Ising model on the sodalite net, with J₁, J₂ and Y

The infinite sodalite net has sites (2,1,0), (1,2,0), (2,0,1), (0,2,1), (1,0,2), (0,1,2), repeated with periods (2,2,2), (2,−2,2) and (−2,2,2), with metric R² = x² + y² + z². Each site has a spin σ = ±1, and H = Σ J σᵢσⱼ + Σ Y σᵢσⱼσₖσₗ, counting each pair once, with couplings labelled by symmetry class. Y acts on every image of the tetrahedron (2,0,−1), (2,1,0), (1,2,0), (2,0,1) (4 per site).

class | R² | example | pairs per site
1 | 2 | (2,1,0) to (1,2,0) | 2
2 | 4 | (2,−1,0) to (2,1,0) | 1

Bound the ground-state energy per site, E₀, for (J₁, J₂, Y) = (−6, 1, 1), (2, 1, −1) and (5, −2, −1).

With spatial averages C = ⟨σᵢσⱼ⟩ and U = ⟨σᵢσⱼσₖσₗ⟩, the energy per site is E = 2J₁C₁ + J₂C₂ + 4YU. An inequality that holds in every state of a small cluster can be averaged over all the cluster's symmetry images. That makes it a linear constraint on these moments in any configuration, periodic or not. Below, a, b, c, … are the values on a cluster's sites, in order, and brackets give the classes of their pairs. Each step adds a constraint that the last optimum violates, and minimizes E again. The steps were picked from a wider search, with the final certificate known.

For (−6, 1, 1), E = −12C₁ + C₂ + 4U. Term by term, E ≥ −17 at the moments (C₁, C₂, U) = (1, −1, −1).
On the right triangle a (2,−1,0), b (2,1,0), c (2,0,1) [ac, bc in class 1; ab in 2], ⟨(a+b−c)²⟩ = 3 − 4C₁ + 2C₂ ≥ 1, as the sum is odd, so L₁ = 1 − 2C₁ + C₂ ≥ 0. It was −2 at the last optimum; now linear programming gives E ≥ −15 at (1, 1, −1).
On the tetrahedron a (2,0,−1), b (2,1,0), c (1,2,0), d (2,0,1), add these lines, whose means follow the arrows:
  −bc → −C₁
  −ad → −C₂
  abcd → U
Over 2⁴ states the least sum is −1, so L₂ = 1 − C₁ − C₂ + U ≥ 0. It was −2; now E ≥ −25/3 at (1/3, −1/3, −1).
On a (2,0,−1), b (2,1,0), c (1,2,0), d (3,2,0), e (2,0,1), add:
  ae + cd → 2C₂
  abcd + abce + abde + bcde → 4U
Over 2⁵ states the least sum is −2, so L₃ = 1 + C₂ + 2U ≥ 0. It was −4/3; now E ≥ −8 at (1/2, 0, −1/2).
The certificate is E + 8 = (17/4)L₁ + (7/2)L₂ + (1/4)L₃, in which no term is negative. From above, a search of periodic cells suggests σ = −1 only where x + y + z ≡ 1, 3 mod 8 (24-site cell). Per cell 12 of 48 and 12 of 24 pairs are antiparallel, which matches the optimum, so E₀ = −8.
Relative to the ordering energy (a uniformly random configuration’s energy minus this one’s), 8, the gap went 113%, 88%, 4.2%, 0, and dropping one constraint reopens it to 71% (L₁), 88% (L₂) or 4.2% (L₃). For general couplings the multipliers are (J₂ − 3J₁ − 2Y)/4 on L₁, (2Y − J₁ − J₂)/2 on L₂ and (J₁ + J₂ + 6Y)/4 on L₃. Varying J₂ alone, the proof holds for 0 ≤ J₂ ≤ 8. Below 0 the structure is beaten by σ = +1 everywhere, with moments (1, 1, 1).

For (2, 1, −1), E = 4C₁ + C₂ − 4U. With L₁ to L₃, E ≥ −9 at (−1, −1, 1).
On the sites of L₁, (a+b+c)² ≥ 1 gives L₄ = 1 + 2C₁ + C₂ ≥ 0. It was −2; now E ≥ −7 at (−1, 1, 1).
On the sites of L₂, add:
  bc → C₁
  −ad → −C₂
  −abcd → −U
Over 2⁴ states the least sum is −1, so L₅ = 1 + C₁ − C₂ − U ≥ 0. It was −2; now E ≥ −17/3 at (−1/3, −1/3, 1).
On the sites of L₃, add:
  ae + cd → 2C₂
  −(abcd + abce + abde + bcde) → −4U
Over 2⁵ states the least sum is −2, so L₆ = 1 + C₂ − 2U ≥ 0. It was −4/3; now E ≥ −4 at (−1/2, 0, 1/2).
The certificate is E + 4 = (5/4)L₄ + (3/2)L₅ + (5/4)L₆. Take σ = −1 only at (1,0,−2), (2,0,−1), (−2,1,0), (−1,2,0), (1,2,0), (2,3,0), (0,−2,1), (2,0,1), (0,−1,2), (3,0,2), (0,1,2), (0,2,3), with periods (4,4,0), (4,0,4), (0,4,4) (24-site cell). Per cell 36 of 48 and 12 of 24 pairs are antiparallel, which matches the optimum, so E₀ = −4.
Relative to the ordering energy, 4, the gap went 125%, 75%, 42%, 0, and dropping one constraint reopens it to 42% (L₄), 75% (L₅) or 42% (L₆). The simpler choice of σ = −1 only at (1,2,0), (3,2,0), (2,0,1), (0,1,2), (0,3,2), (2,0,3), with periods (4,0,0), (0,4,0), (0,0,4) (12-site cell) has moments (−1, 1, −1), so the certificate's nonzero term is L₆ = 4, and it lies (5/4)·4 = 5 above the lower bound.

For (5, −2, −1), E = 10C₁ − 2C₂ − 4U. With L₁ to L₆, E ≥ −8 at (−1, 1, −1).
The certificate is E + 8 = 2L₄ + 4L₅ + 2(1 + C₁). Take σ = −1 only at (1,2,0), (3,2,0), (2,0,1), (0,1,2), (0,3,2), (2,0,3), with periods (4,0,0), (0,4,0), (0,0,4) (12-site cell). Per cell 24 of 24 and 0 of 12 pairs are antiparallel, which matches the optimum, so E₀ = −8.
Relative to the ordering energy, 8, dropping one constraint reopens the gap to 33% (L₄) or 100% (L₅). As U = −1 − L₄ − L₅ + 3(1 + C₁), and U ≥ −1 always, any configuration within ε of E₀ has −1 ≤ U ≤ −1 + (3/2)ε.

The searches whose results were kept took 0.7 s.